A pseudospin-7/2 Bose gas with collision energies 2, 0, 4, 7: bounds for all particle numbers

N bosons share the 8 states of a pseudospin f = 7/2, such as the lowest Landau level of a sphere with 7 vortices. With n_F the number of pairs of total spin F = 1, 3, 5, 7,
H = 2 n₁ + 4 n₅ + 7 n₇.
Bound the ground-state energy E_N for every N, and the energy per pair e = lim 2E_N/N².

Bounds are rounded outwards (lower ones down, upper ones up).

The energy per pair is linear in the fractions x_F of pairs with each F, and any condensate bounds it from above. In one Zeeman state the x_F are squared Clebsch–Gordan coefficients, and the energies are about 7 for |7/2⟩, 5.615 for |5/2⟩, 4.110 for |3/2⟩ and 4.116 for |1/2⟩. The lowest has x = (0, 10/33, 10/39, 63/143). Among all superpositions of two Zeeman states, the following have the two lowest interior minima. The state √p |7/2⟩ + √(1 − p) |−3/2⟩ has 7 p² + (1763/429) (1 − p)² + (1666/429) p(1 − p), which is 1484/429 ≤ 3.460 at p = 3/10. The state √p |3/2⟩ + √(1 − p) |−3/2⟩ has at most (1763/429) p² + (1763/429) (1 − p)² + 6.1437 p(1 − p), which is at most 3.591 at p = 1/2. A search over all 8 amplitudes finds nothing below the best of these, so e ≤ 3.460, with x ≈ (0, 0.371, 0.314, 0.315).

For k = 1, …, 7, the rank-k multipole's square, N + 2 Σ R_k(F) n_F with the 6j symbol R_k(F) = 8{7/2 7/2 F; 7/2 7/2 k}, isn't negative. So G_k = Σ R_k(F) x_F ≥ −1/(N − 1), which tends to 0. Minimizing over the x_F under such conditions bounds e from below. Start from e ≥ 0 at x₃ = 1, and each time impose the violated one that gains most.
1. G₁ = (−59 x₁ − 39 x₃ − 3 x₅ + 49 x₇)/63 is −13/21 there. Imposing G₁ ≥ 0 gives e ≥ 3.102, at x₃ = 49/88 and x₇ = 39/88. In its place, G₄ (which was −0.44) would give 1.089 and G₅ (which was −0.013) would give 0.138.
2. G₄ = (253 x₁ − 303 x₃ + 309 x₅ + 49 x₇)/693 is −7/33 there. Imposing G₄ ≥ 0 gives e ≥ 3.459, at x₃ = 49/132, x₅ = 49/156 and x₇ = 45/143.
All 7 now hold. As Σ x_F = 1,
2 x₁ + 4 x₅ + 7 x₇ = 1484/429 + (5033/1144) G₁ + (175/104) G₄ + (878/429) x₁,
so for every N, (1484/429) N(N − 1) − (3479/572) N ≤ 2E_N ≤ (1484/429) N(N − 1).

The two sides meet: e = 1484/429, against a mean of 155/36 over all pair states. So the condensate √(3/10) |7/2⟩ + √(7/10) |−3/2⟩ is a global minimum, and any other also has G₁ = G₄ = x₁ = 0. Unrounded, the best condensate has G₁ = 0, G₂ = 0, G₃ ≈ 0.21, G₄ = 0, G₅ ≈ 0.11, G₆ ≈ 0.23, G₇ ≈ 0.084.

At finite N, the bounds on E_N are:
N | ≥ (same certificate) | ≥ (linear program at this N) | ≤ (diagonalization) | ≤ (condensate)
6 | 33.6 | 33.6 | 36.9 | 51.9
8 | 72.5 | 72.5 | 77.5 | 96.9
9 | 97.1 | 97.1 | 102.2 | 124.6
12 | 191.8 | 191.8 | 197.8 | 228.4
16 | 366.4 | 366.4 | 374.9 | 415.2